Quantum Max Cut on a graph with 7 vertices and 7 edges

On 7 qubits, hᵢⱼ = (1 − SWAPᵢⱼ)/2 projects on a singlet. Bound the top eigenvalue λ of Σ hᵢⱼ over the 7 edges 1–2, 2–3, 2–4, 3–4, 4–5, 5–6, 6–7.

Bounds are rounded outwards (lower ones down, upper ones up). Percentages come from the printed bounds, and the share of λ that the matching achieves is rounded down.

Any state's score bounds λ from below. A maximum cut, {1,3,5,7} | {2,4,6}, misses 2–4, and scores 6/2 as a product state. Singlets on the matching 2–3, 4–5, 6–7 leave 1/4 on the other edges, and score 3 + 4/4 = 4.

From above, a star of d edges has Σh ≤ (d+1)/2, so the positive parts of 2⟨h⟩ − 1 form a fractional matching. Its dual, yᵢ + yⱼ ≥ 1 with y = 1 on {2,4,6} (0 elsewhere), gives λ ≤ (7 + 3)/2 = 5.

Squares of Hermitian operators are nonnegative, and expand by h² = h and {hᵢⱼ, hᵢₖ} = (hᵢⱼ + hᵢₖ − hⱼₖ)/2.
  (4 − 3h₁₂ − 2h₂₃ − h₂₄)² = 16 − 10.5h₁₂ − 8h₂₃ − 4.5h₂₄ − 3h₁₃ − 1.5h₁₄ − h₃₄, weight 4
  (4 − h₂₄ − 2h₃₄ − 3h₄₅)² = 16 − 4.5h₂₄ − 8h₃₄ − 10.5h₄₅ − h₂₃ − 1.5h₂₅ − 3h₃₅, weight 4
  (3 − 2(h₅₆ + h₆₇))² = 9 − 6(h₅₆ + h₆₇) − 2h₅₇, weight 7
  (3 − 2(h₂₃ + h₂₄ + h₃₄))² = 9 − 6(h₂₃ + h₂₄ + h₃₄), weight 1
The weighted sum is ≥ 0, with constant 4×16 + 4×16 + 7×9 + 9 = 200. Dropping non-edges, each coefficient of −h should reach 42:
  1–2: 4×10.5 = 42
  2–3: 4×8 + 4×1 + 6 = 42
  2–4: 2×4×4.5 + 6 = 42
  3–4: 4×1 + 4×8 + 6 = 42
  4–5: 4×10.5 = 42
  5–6: 7×6 = 42
  6–7: 7×6 = 42
So λ ≤ 200/42 < 4.7620.

Diagonalization certifies 4.51152 ≤ λ ≤ 4.51153. Measured from the lower end, the stars are 11% off and these squares 5.6%. At level k of a hierarchy, a semidefinite program finds the best sum of squares of degree-k polynomials in Paulis or swaps:
  Pauli level 1 (21 moments): λ ≤ 5.8751, 30% off
  swap level 1 (126 moments): λ ≤ 4.5449, 0.74% off
  Pauli level 2 (126 moments): λ ≤ 4.5137, 0.048% off
  swap level 2 (231 moments, 2 s): λ ≤ 4.51153, <0.001% off

Uncertified ⟨h⟩ at swap level 1 (in brackets, the top eigenstate): 0.90 (0.91) on 1–2, 0.46 (0.47) on 2–3, 0.32 (0.29) on 2–4, 0.63 (0.62) on 3–4, 0.77 (0.78) on 4–5, 0.59 (0.57) on 5–6, 0.86 (0.88) on 6–7.

Total spin 7/2 scores 0. For each lower total spin S, the top eigenvalue, and its bound from swap level 1 with ⟨hS²⟩ = S(S+1)⟨h⟩ imposed:
  S = 5/2, irrep [6,1], dimension 7 − 1 = 6: x/2 ≈ 2.207, where x² − 6x + 7 = 0; bound 2.208
  S = 3/2, irrep [5,2], dimension 21 − 7 = 14: 3.744; bound 3.797
  S = 1/2, irrep [4,3], dimension 35 − 21 = 14: 4.512; bound 4.535
Only S = 1/2 has a bound reaching λ.

By the printed squares alone, the matching achieves 4/4.7620 ≥ 83.9% of λ.